Where Temple's bound loses for ¹Σ⁺ and ³Σ⁺ in LiH₂³⁺ (line with spacings R and 2R, R = 1.25 bohr)

Two electrons move in the continuum around fixed nuclei: H(1), H(2) and Li lie on a line in that order, with spacings R and 2R, where R = 1.25. In atomic units Ĥ = h₁ + h₂ + 1/r₁₂, with h = −∇²/2 − 1/r_H(1) − 1/r_H(2) − 3/r_Li. Energies omit the nuclear repulsion, 1/1.25 + 3/2.5 + 3/3.75 = 2.8. The point group is C∞v, of whose rotations about the z axis only multiples of 45° are used to sort the states. In each of the sectors ¹Σ⁺ (totally symmetric) and ³Σ⁺, the levels are E₀ ≤ E₁ ≤ …, with each multiplet counted once. How is a trial function's residual spread over kinetic energy, and what does weighting it gain?

Bounds are rounded outwards (lower ones and ρ down, upper ones up), and gaps and percentages come from the printed numbers. Gaps, w and w·m are rounded up, and shares of ‖r‖² down.

Certified lower bounds on the levels of h include −5.169 (1σ), −2.426 (2σ), −1.829 (3σ) and −1.622 (4σ). Their sums bound the levels of Ĥ, as the repulsion is positive. Bazley's projection, 1/r₁₂ ≥ (Q r₁₂ Q)⁻¹ with Q spanned by the pairs of 27 orbitals, restores part of it:

sector | some low configurations without repulsion | Bazley's E₀ ≥ | Bazley's E₁ ≥
¹Σ⁺ | (1σ)² −10.338, 1σ 2σ −7.595, 1σ 3σ −6.998 | −8.765 | −7.190
³Σ⁺ | 1σ 2σ −7.595, 1σ 3σ −6.998, 1σ 4σ −6.791 | −7.199 | −6.512

For a normalized ψ of K symmetrized correlated Gaussians, λ = ⟨Ĥ⟩ is an upper bound and r = (Ĥ − λ)ψ is the residual. If λ < ρ ≤ E₁, then (Ĥ − E₀)(Ĥ − ρ) ≥ 0, which gives Temple's E₀ ≥ λ − ‖r‖²/(ρ − λ). Even with half its kinetic energy, h is certified to stay above −10.9. So with T the electrons' kinetic energy and any s > 0, Ĥ + c ≥ (T + s)/2 for c = 21.8 + s/2. Dividing the product by Ĥ + c discounts the residual's short wavelengths, and gives the weighted bound E₀ ≥ λ − μ(ρ + c)/(ρ − λ) for a certified μ ≥ 2⟨r|(T + s)⁻¹|r⟩. Both norms are rounded up far enough to cover the rounding of λ.

Both norms come from m(t) = ⟨r|exp(−tT)|r⟩, in which kinetic energies above about 1/t are damped: ‖r‖² = m(0), and μ must be at least 2∫exp(−st)m(t)dt over t > 0. That integrand is convex, so trapezoids overestimate it, and any μ ≥ Σ w·m will do. The weight w is exp(−st) times the lengths of the intervals beside t, with 2/s for the unbounded one. Each sector's first table has m for several bases, and that sum for the largest, all rounded up. Its second compares some smaller bases' gaps with their error, estimated by the height δ of their λ above the best one.

¹Σ⁺ has ρ = −7.19, s = 5 and c = 24.3:

t | m, K = 8 | m, K = 32 | m, K = 128 | w | w·m
0 | 12.3 | 2.06 | 0.411 | 2.00×10⁻⁷ | 8.22×10⁻⁸
2×10⁻⁷ | not computed | not computed | 0.0852 | 1.00×10⁻⁶ | 8.52×10⁻⁸
1×10⁻⁶ | not computed | not computed | 0.0147 | 4.80×10⁻⁶ | 7.06×10⁻⁸
5×10⁻⁶ | not computed | 0.499 | 0.00253 | 1.90×10⁻⁵ | 4.81×10⁻⁸
2×10⁻⁵ | not computed | 0.191 | 0.000792 | 9.50×10⁻⁵ | 7.53×10⁻⁸
0.0001 | 4.43 | 0.0625 | 0.000260 | 0.000480 | 1.25×10⁻⁷
0.0005 | 1.28 | 0.0153 | 8.54×10⁻⁵ | 0.00190 | 1.63×10⁻⁷
0.002 | 0.389 | 0.00416 | 2.92×10⁻⁵ | 0.00941 | 2.75×10⁻⁷
0.01 | 0.0826 | 0.00106 | 5.77×10⁻⁶ | 0.0457 | 2.64×10⁻⁷
0.05 | 0.0127 | 0.000198 | 6.93×10⁻⁷ | 0.148 | 1.03×10⁻⁷
0.2 | 0.00261 | 2.71×10⁻⁵ | 9.03×10⁻⁸ | 0.203 | 1.84×10⁻⁸

The sum is at most 1.31×10⁻⁶. With μ = 1.31×10⁻⁶ and λ = −8.6194761 the gap is 1.31×10⁻⁶·17.11/1.4294761 ≤ 0.0000157, against Temple's 0.411/1.4294761 ≤ 0.288. So E₀ ∈ [−8.6194918, −8.6194761].

K | λ | δ | ‖r‖² | μ | Temple gap/δ | weighted gap/δ
1 | −7.845 | 0.774 | 40.3 | 1.35 | 79 | 46
2 | −8.426 | 0.193 | 35.9 | 0.395 | 150 | 28
4 | −8.573 | 0.0465 | 23.0 | 0.107 | 358 | 28

³Σ⁺ has ρ = −6.512, s = 5 and c = 24.3:

t | m, K = 16 | m, K = 64 | m, K = 256 | w | w·m
0 | 7.43 | 1.14 | 0.274 | 1.00×10⁻⁶ | 2.74×10⁻⁷
1×10⁻⁶ | not computed | not computed | 0.0130 | 5.00×10⁻⁶ | 6.50×10⁻⁸
5×10⁻⁶ | not computed | not computed | 0.00261 | 1.90×10⁻⁵ | 4.96×10⁻⁸
2×10⁻⁵ | not computed | 0.122 | 0.000883 | 9.50×10⁻⁵ | 8.39×10⁻⁸
0.0001 | 2.61 | 0.0501 | 0.000289 | 0.000480 | 1.39×10⁻⁷
0.0005 | 0.843 | 0.0136 | 0.000109 | 0.00190 | 2.08×10⁻⁷
0.002 | 0.349 | 0.00420 | 4.75×10⁻⁵ | 0.00941 | 4.47×10⁻⁷
0.01 | 0.0911 | 0.000915 | 1.42×10⁻⁵ | 0.0457 | 6.49×10⁻⁷
0.05 | 0.0154 | 0.000174 | 2.31×10⁻⁶ | 0.148 | 3.42×10⁻⁷
0.2 | 0.00249 | 3.21×10⁻⁵ | 2.76×10⁻⁷ | 0.203 | 5.61×10⁻⁸

The sum is at most 2.32×10⁻⁶. With μ = 2.32×10⁻⁶ and λ = −7.1956897 the gap is 2.32×10⁻⁶·17.788/0.6836897 ≤ 0.0000604, against Temple's 0.274/0.6836897 ≤ 0.401. So E₀ ∈ [−7.1957501, −7.1956897].

K | λ | δ | ‖r‖² | μ | Temple gap/δ | weighted gap/δ
2 | −6.959 | 0.237 | 23.9 | 0.365 | 226 | 61
4 | −7.096 | 0.0997 | 17.0 | 0.119 | 292 | 36
8 | −7.162 | 0.0337 | 11.9 | 0.0551 | 543 | 45

At most 2.72 m(t) of ‖r‖² can lie at kinetic energies T < 1/t, so the rest lies higher. That share is shown for the largest basis, using a lower bound on its ‖r‖². The table also gives the factors by which the error and the two norms fall as K grows, and the enclosure's width relative to the ionization energy (the ion's ground energy, from a separate trial function, less this level's upper bound: −5.168 + 8.619 = 3.451 for ¹Σ⁺, −5.168 + 7.195 = 2.027 for ³Σ⁺).

sector | share of ‖r‖² | K | δ falls by | μ by | ‖r‖² by | width | seconds for the largest basis
¹Σ⁺ | 1 − 2.72·0.0147/0.410 ≥ 90% at T > 1000000 | 1 → 4 | 17 | 13 | 1.8 | 0.00045% | 13
³Σ⁺ | 1 − 2.72·0.0130/0.273 ≥ 87% at T > 1000000 | 2 → 8 | 7.0 | 6.6 | 2.0 | 0.0030% | 42